Bounds on the lowest ²B₂ and ⁴B₂ levels of He₂H₂³⁺ (square, R = 1.5 bohr)

Three electrons move in the continuum around fixed nuclei: He(1), He(2), H(1) and H(2) go round a square of side R, where R = 1.5. In atomic units Ĥ = h₁ + h₂ + h₃ + 1/r₁₂ + 1/r₁₃ + 1/r₂₃, with h = −∇²/2 − 2/r_He(1) − 2/r_He(2) − 1/r_H(1) − 1/r_H(2). Energies omit the nuclear repulsion, 1/1.5 + 2·2/1.5 + 4/1.5 + 2·2/2.121 ≈ 7.886. The point group is C2v, with He(1) at (0, 0.75, 0.50), He(2) at (0, −0.75, 0.50), H(1) at (0, −0.75, −1.00) and H(2) at (0, 0.75, −1.00). In each of the sectors ²B₂ (transforming like y) and ⁴B₂, the levels are E₀ ≤ E₁ ≤ …, with each multiplet counted once. Enclose E₀.

Bounds are rounded outwards (lower ones and ρ down, upper ones up). Percentage gaps come from the printed numbers.

The simplest bound unites the centres. With the hydrogen-like g_A = −∇²/2 − 6/r_A, h = (1/3)g_He(1) + (1/3)g_He(2) + (1/6)g_H(1) + (1/6)g_H(2), so dropping the repulsion and filling each g's shells gives at least −40.5 for doublets (1s² 2s) and −27 for quartets (1s 2s 2p). The states of h below −0.82 are counted by the eigenvalues above 1 of its Birman–Schwinger kernel. Expanding that in 2024 Sturmians, with a bound on the rest, shows that eigenvalue number 30 is at most 0.977, so there are only 29: 12×a₁ + 7×b₂ + 7×b₁ + 3×a₂. Gaussian orbitals |i⟩ approximate those, and 5×a₁ + 3×b₂ + a₂ + b₁ more allow for correlation. Bounds on their residuals prove h ≥ Σ eᵢ|i⟩⟨i| − 0.82(1 − P), where P projects on all 39. These are the main ones used below, with their radius about the centre of charge, their mean inverse distance from each kind of centre (which shows where they sit) and their e:

orbital | √⟨r²⟩ | ⟨1/r_He(1)⟩ | ⟨1/r_H(1)⟩ | e
1a₁ | 1.04 | 1.35 | 0.64 | −4.855
1b₂ | 1.22 | 1.41 | 0.61 | −3.962
2a₁ | 1.43 | 0.71 | 1.03 | −3.250
1b₁ | 1.60 | 0.69 | 0.56 | −2.581
2b₂ | 1.8 | 0.65 | 0.94 | −2.365
3a₁ | 2.2 | 0.62 | 0.48 | −2.145
4a₁ | 1.9 | 0.69 | 0.52 | −2.007
1a₂ | 2.2 | 0.56 | 0.48 | −1.773
5a₁ | 2.2 | 0.55 | 0.52 | −1.762
3b₂ | 2.7 | 0.54 | 0.39 | −1.693

Without repulsion a configuration has its bare energy, the sum of its e. Bazley's projection restores part of the repulsion: by Cauchy–Schwarz, 1/r₁₂ is at least the operator that is (Q r₁₂ Q)⁻¹ on a set Q of orbital pairs and 0 elsewhere. One use of it is to split Ĥ into pairs, as half the sum of hᵢ + hⱼ + 2/rᵢⱼ. Each term is then above −7.587 (³B₂) as a triplet and −8.024 (¹A₁) as a singlet. That gives (3/4)(−7.587 − 8.024) ≥ −11.709 for doublets, which have on average 3/2 pairs of each kind, and (3/2)(−7.587) ≥ −11.381 for quartets, whose three pairs are all triplets. With the three projected repulsions kept together, a state with an electron outside P is only known to lie above the other two electrons' bound plus that electron's −0.82. That is a ceiling on the bounds, at −8.806 − 0.82 = −9.626 for doublets and −8.189 − 0.82 = −9.009 for quartets. With all pairs in Q, the sectors with the lowest bounds are:

sector | lowest configuration | bare | configurations | E₀ ≥
²B₂ | (1a₁)² 1b₂ | −4.855 − 4.855 − 3.962 = −13.672 | 5108 | −11.291
²A₁ | (1a₁)² 2a₁ | −4.855 − 4.855 − 3.250 = −12.960 | 5332 | −10.869
²B₁ | (1a₁)² 1b₁ | −4.855 − 4.855 − 2.581 = −12.291 | 4768 | −10.229
²A₂ | (1a₁)² 1a₂ | −4.855 − 4.855 − 1.773 = −11.483 | 4552 | −9.688
⁴B₂ | 1a₁ 1b₂ 2a₁ | −4.855 − 3.962 − 3.250 = −12.067 | 2364 | −10.306
⁴A₂ | 1a₁ 1b₂ 1b₁ | −4.855 − 3.962 − 2.581 = −11.398 | 2200 | −9.645
⁴A₁ | 1a₁ 1b₂ 2b₂ | −4.855 − 3.962 − 2.365 = −11.182 | 2343 | −9.541
⁴B₁ | 1a₁ 2a₁ 1b₁ | −4.855 − 3.250 − 2.581 = −10.686 | 2232 | −9.073

The next bare energies in ²B₂ are (1a₁)² 2b₂ at −12.075, 1a₁ 1b₂ 2a₁ at −12.067 and (1a₁)² 3b₂ at −11.403. The next bare energies in ⁴B₂ are 1a₁ 1b₂ 3a₁ at −10.962, 1a₁ 1b₂ 4a₁ at −10.824 and 1a₁ 1b₂ 5a₁ at −10.579. With Q limited to pairs of the lowest orbitals (51 s in all), the ceiling and the first two levels' bounds are:

orbitals | ²B₂ ceiling | E₀ ≥ | E₁ ≥ | ⁴B₂ ceiling | E₀ ≥ | E₁ ≥
2 | −9.705 | −11.489 | −11.472 | −9.058 | −11.489 | −10.472
3 | −9.695 | −11.464 | −11.241 | −9.057 | −10.426 | −10.383
4 | −9.691 | −11.460 | −11.237 | −9.057 | −10.426 | −10.383
6 | −9.672 | −11.425 | −10.546 | −9.044 | −10.397 | −10.232
9 | −9.669 | −11.404 | −10.543 | −9.037 | −10.378 | −9.785
13 | −9.664 | −11.388 | −10.286 | −9.033 | −10.362 | −9.449
29 | −9.656 | −11.367 | −10.267 | −9.027 | −10.347 | −9.410
34 | −9.640 | −11.329 | −10.239 | −9.016 | −10.324 | −9.389
39 | −9.626 | −11.291 | −10.216 | −9.009 | −10.306 | −9.373

For a normalized ψ of K symmetrized correlated Gaussians, λ = ⟨Ĥ⟩ is an upper bound and r = (Ĥ − λ)ψ is the residual. If λ < ρ ≤ E₁, then (Ĥ − E₀)(Ĥ − ρ) ≥ 0, which gives Temple's E₀ ≥ λ − ‖r‖²/(ρ − λ). Even with half its kinetic energy, h is certified to stay above −7.2. So with T the electrons' kinetic energy and any s > 0, Ĥ + c ≥ (T + s)/2 for c = 21.6 + s/2. Dividing the product by Ĥ + c discounts the residual's short wavelengths, and gives the weighted bound E₀ ≥ λ − μ(ρ + c)/(ρ − λ) for a certified μ ≥ 2⟨r|(T + s)⁻¹|r⟩. Both norms are rounded up far enough to cover the rounding of λ.

²B₂ has ρ = −10.216, s = 5 and c = 24.1:

K | λ | ‖r‖² | μ | Temple's bound | weighted bound | seconds
2 | −10.934 | 11.1 | 0.316 | −26.4 | −17.045 | 0.2
4 | −11.061 | 8.92 | 0.183 | −21.7 | −14.068 | 0.5
8 | −11.126 | 7.83 | 0.115 | −19.74 | −12.881 | 1.1
16 | −11.172 | 4.63 | 0.0443 | −16.02 | −11.816 | 3.0
32 | −11.191 | 3.25 | 0.0176 | −14.53 | −11.442 | 8.2
64 | −11.1976 | 1.61 | 0.00597 | −12.84 | −11.2821 | 29
128 | −11.1998 | 1.02 | 0.00160 | −12.24 | −11.2224 | 110

In the last row ρ − λ = 0.9838, so the weighted bound subtracts 0.00160·13.884/0.9838 ≤ 0.0226.

⁴B₂ has ρ = −9.373, s = 5 and c = 24.1:

K | λ | ‖r‖² | μ | Temple's bound | weighted bound | seconds
2 | −10.030 | 10.7 | 0.277 | −26.4 | −16.240 | 0.3
4 | −10.154 | 7.62 | 0.143 | −19.92 | −12.851 | 0.5
8 | −10.219 | 7.13 | 0.0981 | −18.65 | −11.927 | 1.2
16 | −10.257 | 5.00 | 0.0413 | −15.92 | −10.946 | 2.4
32 | −10.274 | 2.40 | 0.0139 | −12.94 | −10.502 | 7.4
64 | −10.2797 | 1.57 | 0.00405 | −12.02 | −10.3455 | 29
128 | −10.2814 | 0.746 | 0.00104 | −11.103 | −10.2983 | 110

In the last row ρ − λ = 0.9084, so the weighted bound subtracts 0.00104·14.727/0.9084 ≤ 0.0169.

Here are the lower bounds together. In brackets is each one's gap to the best upper bound, relative to the ionization energy (the ion's ground energy, from a separate trial function, less this level's upper bound: −8.768 + 11.199 = 2.431 for ²B₂) and the mean electron repulsion (1.702 for ⁴B₂).

method | ²B₂ | ⁴B₂
united centres | −40.5 (1205%) | −27 (982%)
bare | −13.672 (102%) | −12.067 (105%)
pairs | −11.709 (21%) | −11.381 (65%)
Bazley, 39 orbitals | −11.291 (3.8%) | −10.306 (1.4%)
Temple | −12.24 (43%) | −11.103 (48%)
weighted | −11.2224 (0.93%) | −10.2983 (0.99%)
E₀ ∈ | [−11.2224, −11.1998] | [−10.2983, −10.2814]

⁴B₂ − ²B₂ is in [0.9015, 0.9410], and the first row whose bound on ⁴B₂ proves that order is "Bazley, 39 orbitals". Adding at least 7.885 for the centres puts ²B₂ above −3.338, at least 1.509 above separated ground-state He + He⁺ + H⁺ + H⁺ (at most −(2 − 5/16)² − 2 ≤ −4.847, by a screened 1s² trial function). Adding at least 7.885 for the centres puts ⁴B₂ above −2.414, at least 2.086 above separated ground-state He⁺ + He⁺ + H + H⁺ (−2 − 2 − 1/2 = −4.5). The lowest doublet is ²B₂, as the same methods give ²A₁ ≥ −10.869, ²B₁ ≥ −10.229 and ²A₂ ≥ −9.688. The lowest quartet is ⁴B₂, as the same methods give ⁴A₂ ≥ −9.645, ⁴A₁ ≥ −9.541 and ⁴B₁ ≥ −9.073. The last trial functions have these means, which are not bounds (Σ runs over the electrons or their pairs, and equivalent centres are averaged):

state | kinetic energy | r₁₂ | Σ1/rᵢⱼ | Σ1/r_He(1) | Σ1/r_H(1)
²B₂ | 5.365 | 1.66 | 2.257 | 3.726 | 1.958
⁴B₂ | 5.815 | 1.99 | 1.702 | 3.332 | 2.236